Density-matrix bounds for triplet Be₂ as its bond stretches, (4e, 8o)

The bond length is set to r = 1.7, 2.05, 2.5, 3, 3.5, 4.1 and 5.1 Å. At each point H is the Coulomb Hamiltonian of 4 electrons in the 8 natural orbitals of a ³B₁u CASSCF/def2-TZVP solution, with 2 inner orbitals (1 ag, 1 b₁u) kept full. This finite model is defined by its integrals in double precision, and its lower bounds say nothing about the continuum.

Orbitals at 2.05 Å (D2h labels; main atomic weights):
1 (ag): σ; Be 2s 82%, Be 2p 17%
2 (ag): σ; Be 2p 82%, Be 2s 17%
3 (b₁u): σ*; Be 2s 84%, Be 2p 16%
4 (b₂u), 5 (b₃u): π; Be 2p 84%, non-valence 16%
6 (b₁u): σ*; Be 2p 80%, Be 2s 15%
7 (b₂g), 8 (b₃g): π*; Be 2p 100%

E(r) is H's lowest triplet eigenvalue, in millihartree (mEh) from −29.143 hartree. The correlation energy will mean its depth below Φ, the high-spin determinant of these orbitals with most weight in that state. How do the lower bounds hold up along this path, and what do they prove about its shape?

Energy bounds are rounded outwards (lower ones down, upper ones up). The gaps and percentages that follow come from the printed numbers, and are rounded up where marked ≤.

⟨H⟩ is linear in the one- and two-electron density matrices (the moments), so its minimum under conditions that every state obeys is a lower bound, here certified in interval arithmetic. The minimizing moments are called the optimum. With annihilators a, occupations n = a†a and their total N, ⟨B†B⟩ ≥ 0 for any linear combination B of monomials aa (D), a†a† (Q) or a†a (G). For aaa (T1) or a†aa (T2), the three-electron terms cancel in ⟨B†B + BB†⟩ ≥ 0. With S_z = S = 1, the sum rules are ⟨X(N↑ − 3)⟩ = ⟨X(N↓ − 1)⟩ = ⟨XS₊⟩ = 0 for X = 1 or a†a.

Full CI gives the trial state Ψ (³B₁u), which is numerically exact, so the gaps below are the lower bounds' own slack.
r | natural occupations | weight of Φ | correlation energy | E ≤
1.7 Å | 1.90 1.00 0.99 0.05 0.05 0.01 0.01 0.00 | 0.94 | 37.8 | 3.963
2.05 Å | 1.91 0.99 0.99 0.04 0.04 0.01 0.01 0.01 | 0.94 | 35.8 | −35.972
2.5 Å | 1.90 1.00 0.99 0.04 0.04 0.03 0.01 0.01 | 0.93 | 37.9 | −28.609
3 Å | 1.84 1.02 0.95 0.09 0.03 0.03 0.02 0.02 | 0.88 | 49.8 | −5.644
3.5 Å | 1.73 1.10 0.85 0.20 0.03 0.03 0.03 0.03 | 0.76 | 75.0 | 8.643
4.1 Å | 1.60 1.21 0.73 0.33 0.03 0.03 0.03 0.03 | 0.64 | 105 | 14.841
5.1 Å | 1.48 1.33 0.61 0.46 0.03 0.03 0.03 0.03 | 0.52 | 140 | 16.762
At 5.1 Å, Φ is a poor reference. It may lie well above the Hartree–Fock determinant, which would make the relative gaps there look smaller.

Lower bounds, with each gap as a share of the correlation energy:
r | DQ | DQG | DQG+T1 | DQG+T1+T2
1.7 Å | −86.8 (240%) | 2.429 (4.1%) | 2.877 (2.9%) | 3.959 (0.011%)
2.05 Å | −122.0 (240%) | −37.352 (3.9%) | −36.990 (2.8%) | −35.976 (0.011%)
2.5 Å | −137.0 (286%) | −30.290 (4.4%) | −29.993 (3.7%) | −28.616 (0.018%)
3 Å | −169.7 (329%) | −8.26 (5.3%) | −8.20 (5.1%) | −5.662 (0.036%)
3.5 Å | −197 (274%) | 6.987 (2.2%) | 6.995 (2.2%) | 8.636 (0.0093%)
4.1 Å | −216 (220%) | 14.350 (0.47%) | 14.360 (0.46%) | 14.839 (≤ 0.0020%)
5.1 Å | −242 (185%) | 16.666 (0.069%) | 16.669 (0.066%) | 16.761 (≤ 0.00072%)
mean seconds | 0.1 | 0.2 | 0.5 | 3.7

Next is the DQG optimum, uncertified. An eigenvalue is the least value of a condition's mean square over B with coefficients of norm 1 (– if above −10⁻⁵). At 5.1 Å another triplet is so close that the optimum may resemble a mixture of states.
r | DQG gap | largest difference from Ψ's occupations | T1 eigenvalue | T2 eigenvalue | gap closed by T1
1.7 Å | 1.534 | 0.017 | −0.0049 | −0.012 | 29%
2.05 Å | 1.380 | 0.011 | −0.0031 | −0.011 | 26%
2.5 Å | 1.681 | 0.012 | −0.0031 | −0.012 | 18%
3 Å | 2.616 | 0.028 | −0.0020 | −0.010 | 2.3%
3.5 Å | 1.656 | 0.039 | −0.0018 | −0.013 | 0.5%
4.1 Å | 0.491 | 0.012 | −0.0014 | −0.0059 | 2.0%
5.1 Å | 0.096 | 0.0019 | −0.00042 | −0.0023 | 3.1%

At 2.05 Å, Ψ has the leading weights |21100000⟩ 0.945, |01120000⟩ 0.017, |01102000⟩ 0.017 (digits are occupations of that point's natural orbitals, in order). The DQG optimum violates T1, for example on orbitals 1, 2 [σ], 3 [σ*] and 8 [π*]. Take B₁ = a₈↑a₃↑a₂↑ and B₂ = a₈↑a₃↑a₁↑ (braces are anticommutators).
rounded mean of | Ψ | DQG
{B₁†, B₁} = n₂↑n₃↑n₈↑ + (1−n₂↑)(1−n₃↑)(1−n₈↑) = 1 − n₂↑ − n₃↑ − n₈↑ + n₂↑n₃↑ + n₂↑n₈↑ + n₃↑n₈↑ | 0.0004 | 0.0011
{B₂†, B₂} = n₁↑n₃↑n₈↑ + (1−n₁↑)(1−n₃↑)(1−n₈↑) | 0.0019 | 0.0005
{B₁†, B₂} = [n₃↑n₈↑ − (1−n₃↑)(1−n₈↑)]a†₂↑a₁↑ = −(1 − n₃↑ − n₈↑)a†₂↑a₁↑ | −0.0009 | −0.0027
For B = B₁ + B₂, the last column gives ⟨B†B + BB†⟩ = 0.0011 + 0.0005 − 2×0.0027 = −0.0038, against 0.0005 in Ψ. Alone, this 2×2 block gives E ≥ −37.321, closing 2.2% of the gap.

That optimum also violates T2, for example on orbitals 1, 2 [σ], 3 [σ*], 5 [π] and 7 [π*]. Take B₁ = a†₅↓a₃↑a₂↑ and B₂ = a†₁↓a₇↑a₂↑.
rounded mean of | Ψ | DQG
{B₁†, B₁} = n₂↑n₃↑(1−n₅↓) + (1−n₂↑)(1−n₃↑)n₅↓ = n₅↓ + n₂↑n₃↑ − n₂↑n₅↓ − n₃↑n₅↓ | 0.9654 | 0.9606
{B₂†, B₂} = (1−n₁↓)n₂↑n₇↑ + n₁↓(1−n₂↑)(1−n₇↑) | 0.0040 | 0.0016
{B₁†, B₂} = −[n₂↑ + (1−n₂↑)]a†₁↓a†₃↑a₇↑a₅↓ = −a†₁↓a†₃↑a₇↑a₅↓ | −0.0586 | −0.0634
In the last column the cross term's size exceeds the Cauchy–Schwarz limit √(0.9606×0.0016) = 0.0392. For B = B₁ + 11B₂, ⟨B†B + BB†⟩ = 0.9606 + 121×0.0016 − 22×0.0634 = −0.2406, against 0.1602 in Ψ. Alone, this 2×2 block gives E ≥ −37.341, closing 0.8% of the gap.

At 3 Å, where the DQG gap is largest in mEh, Ψ has the leading weights |21100000⟩ 0.878, |12010000⟩ 0.044, |01102000⟩ 0.010. The DQG optimum violates T2, for example on orbitals 1, 3 [σ] and 4 [σ*]. Take B₁ = a†₃↓a₄↑a₁↑ and B₂ = a†₃↓a₄↑a₃↑.
rounded mean of | Ψ | DQG
{B₁†, B₁} = n₁↑(1−n₃↓)n₄↑ + (1−n₁↑)n₃↓(1−n₄↑) = n₃↓ − n₁↑n₃↓ + n₁↑n₄↑ − n₃↓n₄↑ | 0.051 | 0.047
{B₂†, B₂} = n₃↑(1−n₃↓)n₄↑ + (1−n₃↑)n₃↓(1−n₄↑) | 0.015 | 0.005
{B₁†, B₂} = [(1−n₃↓)n₄↑ − n₃↓(1−n₄↑)]a†₁↑a₃↑ = −(n₃↓ − n₄↑)a†₁↑a₃↑ | 0.022 | 0.024
In the last column the cross term's size exceeds the Cauchy–Schwarz limit √(0.047×0.005) = 0.015. For B = B₁ − 2B₂, ⟨B†B + BB†⟩ = 0.047 + 4×0.005 − 4×0.024 = −0.029, against 0.023 in Ψ. Alone, this 2×2 block gives E ≥ −8.14, closing 4.6% of the gap.

That optimum also violates T1, for example on orbitals 1 [σ], 2 [σ*], 3 [σ] and 8 [π*]. Take B₁ = a₈↑a₃↑a₂↑ and B₂ = a₈↑a₂↑a₁↑.
rounded mean of | Ψ | DQG
{B₁†, B₁} = n₂↑n₃↑n₈↑ + (1−n₂↑)(1−n₃↑)(1−n₈↑) = 1 − n₂↑ − n₃↑ − n₈↑ + n₂↑n₃↑ + n₂↑n₈↑ + n₃↑n₈↑ | 0.0024 | 0.0044
{B₂†, B₂} = n₁↑n₂↑n₈↑ + (1−n₁↑)(1−n₂↑)(1−n₈↑) | 0.0030 | 0.0032
{B₁†, B₂} = −[n₂↑n₈↑ − (1−n₂↑)(1−n₈↑)]a†₃↑a₁↑ = (1 − n₂↑ − n₈↑)a†₃↑a₁↑ | 0.0024 | 0.0053
In the last column the cross term's size exceeds the Cauchy–Schwarz limit √(0.0044×0.0032) = 0.0038. For B = B₁ − B₂, ⟨B†B + BB†⟩ = 0.0044 + 0.0032 − 2×0.0053 = −0.0030, against 0.0006 in Ψ. Alone, this 2×2 block gains next to nothing.

At 5.1 Å, Ψ has the leading weights |21100000⟩ 0.525, |12010000⟩ 0.377, |10210000⟩ 0.019. The DQG optimum violates T1, for example on orbitals 1 [σ], 2 [σ*], 3 [σ], 4 [σ*] and 8 [π*]. Take B₁ = a₈↑a₃↑a₂↑, B₂ = a₈↑a₄↑a₃↑ and B₃ = a₈↑a₂↑a₁↑.
rounded mean of | Ψ | DQG
{B₁†, B₁} = n₂↑n₃↑n₈↑ + (1−n₂↑)(1−n₃↑)(1−n₈↑) = 1 − n₂↑ − n₃↑ − n₈↑ + n₂↑n₃↑ + n₂↑n₈↑ + n₃↑n₈↑ | 0.01446 | 0.01530
{B₂†, B₂} = n₃↑n₄↑n₈↑ + (1−n₃↑)(1−n₄↑)(1−n₈↑) | 0.00018 | 0.00049
{B₃†, B₃} = n₁↑n₂↑n₈↑ + (1−n₁↑)(1−n₂↑)(1−n₈↑) | 0.00011 | 0.00047
{B₁†, B₂} = −[n₃↑n₈↑ − (1−n₃↑)(1−n₈↑)]a†₂↑a₄↑ = (1 − n₃↑ − n₈↑)a†₂↑a₄↑ | −0.00142 | −0.00101
{B₁†, B₃} = −[n₂↑n₈↑ − (1−n₂↑)(1−n₈↑)]a†₃↑a₁↑ = (1 − n₂↑ − n₈↑)a†₃↑a₁↑ | 0.00081 | 0.00171
{B₂†, B₃} = [n₈↑ + (1−n₈↑)]a†₃↑a†₄↑a₂↑a₁↑ = a†₃↑a†₄↑a₂↑a₁↑ | −0.00004 | 0.00044
For B = B₁ + 4B₂ − 5B₃, the last column gives ⟨B†B + BB†⟩ = 0.01530 + 16×0.00049 + 25×0.00047 − 8×0.00101 − 10×0.00171 − 40×0.00044 = −0.00789, against 0.00223 in Ψ. Alone, this 3×3 block gains next to nothing.

One point's lower bound and another's upper bound enclose E(5.1 Å) − E(2.05 Å), which the trial energies put at 52.734.
conditions | at least | at most | width over that
DQG | 16.666 − (−35.972) = 52.638 | 16.762 − (−37.352) = 54.114 | 2.8%
DQG+T1 | 16.669 − (−35.972) = 52.641 | 16.762 − (−36.990) = 53.752 | 2.1%
DQG+T1+T2 | 16.761 − (−35.972) = 52.733 | 16.762 − (−35.976) = 52.738 | 0.0095%
DQG proves that 2.05 Å is the lowest of these points in this orbital space, whereas DQ cannot rule out 1.7 Å, 2.5 Å, 3 Å, 3.5 Å, 4.1 Å or 5.1 Å.